Inner projections for two particles on a 4-sphere, with softened dipolar repulsion

Two spin-½ fermions on the surface of a 4-sphere in ℝ⁵ have H = −½(∇₁² + ∇₂²) + V, with V = 10/(1 + r³) along the chord r, for unit radius. E is the second level of symmetry ³D°, whose states are functions of r times (x₁y₂ − x₂y₁)(z₁ + z₂) + (x₁z₂ − x₂z₁)(y₁ + y₂).

Bounds are rounded outwards (lower ones down, upper ones up). Gaps come from the printed numbers.

Write the state as f(r) times the free state with orbital momenta 1 and 2. On f, H = 7 + K + V, and means ⟨…⟩ have the weight r⁵(4 − r²)³ on [0, 2]. Here Krᵏ = ¼k(k + 12) rᵏ − k(k + 4) rᵏ⁻², so Kr² = −12 + 7r² and Kr³ = −21r + (45/4)r³. Its levels are 0, 7, 16, 27, … ⟨Krᵏ⟩ = 0 and ⟨r⟩ = 1280/1001 give ⟨r²⟩ = 12/7, ⟨r³⟩ = 1024/429, ⟨r⁴⟩ = 24/7, ⟨r⁵⟩ = 12288/2431, ⟨r⁶⟩ = 160/21, ⟨r⁷⟩ = 49152/4199, ⟨r⁸⟩ = 128/7 and ⟨r⁹⟩ = 65536/2261.

Schwarz's inequality gives V ≥ |g⟩⟨g|/⟨g²/V⟩ for any g. Choosing g = (K − ε)f makes this weaker repulsion solvable: it lifts as many of K's levels above ε as the quadratic form G = ⟨fg⟩ + ⟨g²/V⟩ has negative directions. Try f = 1 − (7/12)r², with Kf = 7 − (49/12)r² and 1/V = (1 + r³)/10:
⟨f²⟩ = ⟨1 − (7/6)r² + (49/144)r⁴⟩ = 1 − 2 + 7/6 = 1/6
⟨(1 + r³)f²⟩ = ⟨1 − (7/6)r² + r³ + (49/144)r⁴ − (7/6)r⁵ + (49/144)r⁷⟩ = 59087/92378.
So G = (59087/923780)(ε − 7)² − (1/6)(ε − 7), negative from 7.000 to 9.606. Hence E − 7 ≥ 9.605.

At ε = 10.779, one of two levels must be lifted:
f = 1 + 0.649r² − 0.831r³
g = −18.567 + 17.451r − 2.452571r² − 0.391401r³
⟨fg⟩ ≈ ⟨−18.567 + 17.451r − 14.502554r² + 26.363475r³ − 16.0935r⁴ + 1.7840673r⁵ + 0.32525423r⁶⟩ ≈ −1.86700
⟨g²/V⟩ ≈ ⟨34.473349 − 64.802543r + 39.561117r² + 27.366814r³ − 65.567101r⁴ + 39.753105r⁵ − 7.0912154r⁶ − 0.76455732r⁷ + 0.19198775r⁸ + 0.015319474r⁹⟩ ≈ 1.86679.
G ≈ −0.00021 < 0, so E − 7 ≥ 10.779. Bazley's projection on 2, 3, 4, 8 and 16 of K's eigenfunctions gives 10.274, 10.765, 10.78449, 10.7848645 and 10.784871403.

Building f from the first n of 1, r², r³, …, with Rayleigh–Ritz in the same, encloses E − 7. Gaps are relative to V's shift of this level, about 3.78.
n | lower | upper | gap | time
3 | 10.7794 | 10.7863 | 0.18% | 10 ms
4 | 10.7818 | 10.7853 | 0.093% | 20 ms
6 | 10.784857 | 10.784873 | 0.00042% | 30 ms
8 | 10.78487096 | 10.78487142 | 1.2×10⁻⁵% | 40 ms
12 | 10.78487140279 | 10.78487140360 | 2.1×10⁻⁸% | 80 ms
So, with Bazley's lower bound, 17.784871403 ≤ E ≤ 17.78487140360.